The order of the low levels of BeH₂⁴⁺ (equilateral triangle, R = 2 bohr)

Two electrons move in the continuum around fixed nuclei: Be, H(1) and H(2) form an equilateral triangle of side R, where R = 2. In atomic units Ĥ = h₁ + h₂ + 1/r₁₂, with h = −∇²/2 − 4/r_Be − 1/r_H(1) − 1/r_H(2). Energies omit the nuclear repulsion, 1/2 + 2·4/2 = 4.5. The point group is C2v, with Be at (0, 0, 0.58), H(1) at (0, 1.00, −1.15) and H(2) at (0, −1.00, −1.15). Levels are numbered 1¹A₁, 2¹A₁, … in each sector. How much of their order can be proved?

Bounds are rounded outwards (lower ones down, upper ones up). Gaps come from the printed numbers.

The states of h below −0.82 are counted by the eigenvalues above 1 of its Birman–Schwinger kernel. Expanding that in 1950 Sturmians, with a bound on the rest, shows that eigenvalue number 31 is at most 0.978, so there are only 30: 13×a₁ + 7×b₂ + 7×b₁ + 3×a₂. Gaussian orbitals |i⟩ approximate those, and 7×a₁ + 4×b₂ + 3×b₁ + a₂ more allow for correlation. Bounds on their residuals prove h ≥ Σ eᵢ|i⟩⟨i| − 0.82(1 − P), where P projects on all 45. These are the main ones used below, with their radius about the centre of charge, their mean inverse distance from each kind of centre (which shows where they sit) and their e:

orbital | √⟨r²⟩ | ⟨1/r_Be⟩ | ⟨1/r_H(1)⟩ | e
1a₁ | 0.716 | 4.00 | 0.50 | −9.011
2a₁ | 1.27 | 0.89 | 0.82 | −3.470
1b₂ | 1.40 | 0.95 | 0.61 | −3.057
1b₁ | 1.38 | 1.02 | 0.49 | −2.940
3a₁ | 1.8 | 1.04 | 0.38 | −2.747
2b₂ | 1.9 | 0.64 | 0.83 | −2.215
4a₁ | 1.9 | 0.73 | 0.75 | −2.201
2b₁ | 2.2 | 0.56 | 0.52 | −1.828
5a₁ | 2.3 | 0.52 | 0.50 | −1.737

Without repulsion a configuration has its bare energy, the sum of its e. A state with an electron outside P is only known to lie above −9.011 − 0.82 = −9.831, a ceiling on every bound from these orbitals. Bazley's projection restores part of the repulsion: by Cauchy–Schwarz, 1/r₁₂ is at least the operator that is (Q r₁₂ Q)⁻¹ on a set Q of configurations and 0 elsewhere, so that replacement lowers every level. Here Q holds all 2025 products, and the true Ĥ in the same space gives upper bounds (35 s). Each gap is relative to the level's distance below the one-electron ion at −9.002.

level | leading configuration (uncertified) | its bare energy | lower | upper | gap
1¹A₁ | (1a₁)² 98% | −9.011 − 9.011 = −18.022 | −15.830 | −15.652 | 2.7%
1³A₁ | 1a₁ 2a₁ 96% | −9.011 − 3.470 = −12.481 | −11.771 | −11.756 | 0.54%
2¹A₁ | 1a₁ 2a₁ 93% | −9.011 − 3.470 = −12.481 | −11.712 | −11.684 | 1.0%
1³B₂ | 1a₁ 1b₂ 92% | −9.011 − 3.057 = −12.068 | −11.294 | −11.278 | 0.70%
1¹B₂ | 1a₁ 1b₂ 87% | −9.011 − 3.057 = −12.068 | −11.253 | −11.229 | 1.1%
1³B₁ | 1a₁ 1b₁ 95% | −9.011 − 2.940 = −11.951 | −11.108 | −11.089 | 0.91%
1¹B₁ | 1a₁ 1b₁ 91% | −9.011 − 2.940 = −11.951 | −11.044 | −11.015 | 1.4%
2³A₁ | 1a₁ 3a₁ 94% | −9.011 − 2.747 = −11.758 | −10.974 | −10.956 | 0.92%
3¹A₁ | 1a₁ 3a₁ 90% | −9.011 − 2.747 = −11.758 | −10.885 | −10.850 | 1.9%
2³B₂ | 1a₁ 2b₂ 90% | −9.011 − 2.215 = −11.226 | −10.631 | −10.606 | 1.6%
3³A₁ | 1a₁ 4a₁ 90% | −9.011 − 2.201 = −11.212 | −10.605 | −10.581 | 1.5%
2¹B₂ | 1a₁ 2b₂ 84% | −9.011 − 2.215 = −11.226 | −10.595 | −10.562 | 2.1%
4¹A₁ | 1a₁ 4a₁ 84% | −9.011 − 2.201 = −11.212 | −10.548 | −10.510 | 2.5%
2³B₁ | 1a₁ 2b₁ 92% | −9.011 − 1.828 = −10.839 | −10.337 | −10.315 | 1.7%
2¹B₁ | 1a₁ 2b₁ 88% | −9.011 − 1.828 = −10.839 | −10.321 | −10.295 | 2.0%
4³A₁ | 1a₁ 5a₁ 89% | −9.011 − 1.737 = −10.748 | −10.281 | −10.262 | 1.5%
5¹A₁ | 1a₁ 5a₁ 91% | −9.011 − 1.737 = −10.748 | −10.272 | −10.250 | 1.8%

The same calculation puts every other level at −10.232 or above, so exactly 9·1 + 8·3 = 33 states lie lower, counting each level's spin and spatial degeneracy. The proved order is 1¹A₁ < 1³A₁ < 2¹A₁ < 1³B₂ < 1¹B₂ < 1³B₁ < 1¹B₁ < 2³A₁ < 3¹A₁ < 2³B₂ < {3³A₁, 2¹B₂} < 4¹A₁ < {2³B₁, 2¹B₁} < {4³A₁, 5¹A₁}, with overlapping enclosures in braces.

Separate Temple–Lehmann bounds with correlated Gaussians narrow 1¹A₁ to [−15.66088755, −15.66087903], 1³A₁ to [−11.756793, −11.756602], 2¹A₁ to [−11.68587, −11.68548] and 1³B₂ to [−11.278992, −11.278740].

Where one configuration makes up at least half of both a triplet and a singlet of the same symmetry, the best of these enclosures test Hund's rule. The means are those of the pure configuration in each spin:

configuration | levels | ⟨r₁₂⟩ | ⟨1/r₁₂⟩ | singlet − triplet | lower level
1a₁ 2a₁ | 1³A₁, 2¹A₁ | 1.54, 1.50 | 0.769, 0.889 | [0.070732, 0.071313] | triplet
1a₁ 1b₂ | 1³B₂, 1¹B₂ | 1.41, 1.35 | 0.863, 0.982 | [0.025740, 0.049992] | triplet
1a₁ 1b₁ | 1³B₁, 1¹B₁ | 1.31, 1.24 | 0.921, 1.06 | [0.045, 0.093] | triplet
1a₁ 3a₁ | 2³A₁, 3¹A₁ | 1.41, 1.37 | 0.848, 1.02 | [0.071, 0.124] | triplet
1a₁ 2b₂ | 2³B₂, 2¹B₂ | 2.03, 2.02 | 0.604, 0.650 | [0.011, 0.069] | triplet
1a₁ 4a₁ | 3³A₁, 4¹A₁ | 2.07, 2.04 | 0.634, 0.728 | [0.033, 0.095] | triplet
1a₁ 2b₁ | 2³B₁, 2¹B₁ | 2.26, 2.25 | 0.538, 0.563 | [−0.006, 0.042] | undecided
1a₁ 5a₁ | 4³A₁, 5¹A₁ | 2.29, 2.29 | 0.509, 0.521 | [−0.010, 0.031] | undecided